Local energies for atoms coupled to cavities on a sawtooth ring of four triangles

The bonds ⟨ij⟩ are 1–2, 1–3, 1–7, 1–8, 2–3, 3–4, 3–5, 4–5, 5–6, 5–7, 6–7, 7–8. N bosonic excitations hop by −Σ t(bᵢ†bⱼ + bⱼ†bᵢ). On sites 2, 4, 6 and 8 a two-level atom holds at most one, at energy δ, and elsewhere a cavity holds any number, at energy 0. Enclose the lowest eigenvalue E₀ for
  (a) N = 2; t = 3 on 1–3, 1–7, 3–5, 5–7 and 1 elsewhere; δ = −3
  (b) N = 2; t = 2; δ = 1
  (c) N = 2; t = 1; δ = −3

Bounds are rounded outwards (lower ones down, upper ones up). Percentages come from the rounded numbers as printed.

(a) Use the symmetric wavefunction ψ of the N positions, labelled by the sites' occupations. A hop from a site with n bosons then carries a factor n. No off-diagonal element is positive, so by Perron–Frobenius some ground state is nonnegative and has every symmetry. Up to the site permutations (1 3 5 7)(2 4 6 8) and (1 3)(4 8)(5 7), the amplitudes (with their weights) are ψ₁ on 20000000 (4), ψ₂ on 11000000 (16), ψ₃ on 10100000 (8), ψ₄ on 10010000 (16), ψ₅ on 10001000 (4), ψ₆ on 01010000 (8), ψ₇ on 01000100 (4). The weight w counts the configurations that share an amplitude, times N!/Π nᵢ!. H is symmetric for the squared norm Σ wψ², and ⟨H⟩ = Σ wψ(Hψ)/Σ wψ². On the amplitudes, H acts as
  (Hψ)₁ = −4ψ₂ − 12ψ₃
  (Hψ)₂ = −ψ₁ − 6ψ₂ − ψ₃ − 3ψ₄ − ψ₆
  (Hψ)₃ = −6ψ₁ − 2ψ₂ − 2ψ₄ − 6ψ₅
  (Hψ)₄ = −3ψ₂ − ψ₃ − 6ψ₄ − ψ₅ − ψ₆ − ψ₇
  (Hψ)₅ = −12ψ₃ − 4ψ₄
  (Hψ)₆ = −2ψ₂ − 2ψ₄ − 6ψ₆
  (Hψ)₇ = −4ψ₄ − 6ψ₇
The row sums are −16, −12, −16, −13, −16, −10, −10, so E₀ ≥ −16 (Gershgorin).

For any positive ψ, the lowest level is a weighted average of the entry-by-entry ratios Hψ/ψ, as the overlap of ψ with that nonnegative ground state shows. So the least ratio is a lower bound (Barta), while ⟨H⟩ is an upper bound. ψ = (4, 2, 4, 2, 4, 1, 1) gives Hψ = (−56, −27, −56, −28, −56, −14, −14), with ratios −14, −13.5, −14, −14, −14, −14, −14. The least gives E₀ ≥ −14, and ⟨H⟩ = (−896 − 864 − 1792 − 896 − 896 − 112 − 56)/(64 + 64 + 128 + 64 + 64 + 8 + 4) = −1378/99 ≤ −13.9191.

Hence −14 ≤ E₀ ≤ −13.9191, a gap of 1.0% of the trial energy's depth below the best unsymmetrized configuration (at −6). Numerically (uncertified) E₀ ≈ −13.9232, so the lower bound has 95% of the slack.

(b) Now
  (Hψ)₁ = −8ψ₂ − 8ψ₃
  (Hψ)₂ = −2ψ₁ − ψ₂ − 2ψ₃ − 2ψ₄ − 2ψ₆
  (Hψ)₃ = −4ψ₁ − 4ψ₂ − 4ψ₄ − 4ψ₅
  (Hψ)₄ = −2ψ₂ − 2ψ₃ − ψ₄ − 2ψ₅ − 2ψ₆ − 2ψ₇
  (Hψ)₅ = −8ψ₃ − 8ψ₄
  (Hψ)₆ = −4ψ₂ − 4ψ₄ + 2ψ₆
  (Hψ)₇ = −8ψ₄ + 2ψ₇
The row sums are −16, −9, −16, −11, −16, −6, −6, so E₀ ≥ −16.

ψ = (5, 3, 5, 3, 5, 2, 2) gives Hψ = (−64, −33, −64, −37, −64, −20, −20), with ratios of about −12.8, −11, −12.8, −12.33, −12.8, −10, −10. The least gives E₀ ≥ −64/5 = −12.8, and ⟨H⟩ = (−1280 − 1584 − 2560 − 1776 − 1280 − 320 − 160)/(100 + 144 + 200 + 144 + 100 + 32 + 16) = −280/23 ≤ −12.1739.

ψ = (20, 10, 20, 11, 20, 6, 7) gives Hψ = (−240, −124, −244, −137, −248, −72, −74), with ratios of about −12, −12.4, −12.2, −12.45, −12.4, −12, −10.57. The least gives E₀ ≥ −137/11 ≥ −12.4546, and ⟨H⟩ = (−19200 − 19840 − 39040 − 24112 − 19840 − 3456 − 2072)/(1600 + 1600 + 3200 + 1936 + 1600 + 288 + 196) = −6378/521 ≤ −12.2418.

ψ = (58, 30, 59, 33, 60, 18, 19) gives Hψ = (−712, −366, −724, −405, −736, −216, −226), with ratios of about −12.28, −12.2, −12.27, −12.27, −12.27, −12, −11.89. The least gives E₀ ≥ −356/29 ≥ −12.2759, and ⟨H⟩ = (−165184 − 175680 − 341728 − 213840 − 176640 − 31104 − 17176)/(13456 + 14400 + 27848 + 17424 + 14400 + 2592 + 1444) ≤ −12.2466.

Hence −12.2759 ≤ E₀ ≤ −12.2466, a gap of 0.24% of the trial energy's depth below the best unsymmetrized configuration (at 0). Numerically E₀ ≈ −12.2470, so the lower bound has 99% of the slack.

(c) Now
  (Hψ)₁ = −4ψ₂ − 4ψ₃
  (Hψ)₂ = −ψ₁ − 4ψ₂ − ψ₃ − ψ₄ − ψ₆
  (Hψ)₃ = −2ψ₁ − 2ψ₂ − 2ψ₄ − 2ψ₅
  (Hψ)₄ = −ψ₂ − ψ₃ − 4ψ₄ − ψ₅ − ψ₆ − ψ₇
  (Hψ)₅ = −4ψ₃ − 4ψ₄
  (Hψ)₆ = −2ψ₂ − 2ψ₄ − 6ψ₆
  (Hψ)₇ = −4ψ₄ − 6ψ₇
The row sums are −8, −8, −8, −9, −8, −10, −10, so E₀ ≥ −10.

ψ = (3, 3, 3, 4, 3, 5, 5) gives Hψ = (−24, −27, −26, −35, −28, −44, −46), with ratios of about −8, −9, −8.67, −8.75, −9.33, −8.8, −9.2. The least gives E₀ ≥ −28/3 ≥ −9.3334, and ⟨H⟩ = (−288 − 1296 − 624 − 2240 − 336 − 1760 − 920)/(36 + 144 + 72 + 256 + 36 + 200 + 100) = −1866/211 ≤ −8.8436.

ψ = (4, 4, 4, 5, 4, 6, 7) gives Hψ = (−32, −35, −34, −45, −36, −54, −62), with ratios of about −8, −8.75, −8.5, −9, −9, −9, −8.86. The least gives E₀ ≥ −9, and ⟨H⟩ = (−512 − 2240 − 1088 − 3600 − 576 − 2592 − 1736)/(64 + 256 + 128 + 400 + 64 + 288 + 196) = −3086/349 ≤ −8.8424.

ψ = (33, 37, 36, 50, 39, 61, 70) gives Hψ = (−292, −328, −318, −443, −344, −540, −620), with ratios of about −8.85, −8.86, −8.83, −8.86, −8.82, −8.85, −8.86. The least gives E₀ ≥ −328/37 ≥ −8.8649, and ⟨H⟩ = (−38544 − 194176 − 91584 − 354400 − 53664 − 263520 − 173600)/(4356 + 21904 + 10368 + 40000 + 6084 + 29768 + 19600) ≤ −8.8543.

Hence −8.8649 ≤ E₀ ≤ −8.8543, a gap of 0.37% of the trial energy's depth below the best unsymmetrized configuration (at −6). Numerically E₀ ≈ −8.8544, so the lower bound has over 99% of the slack.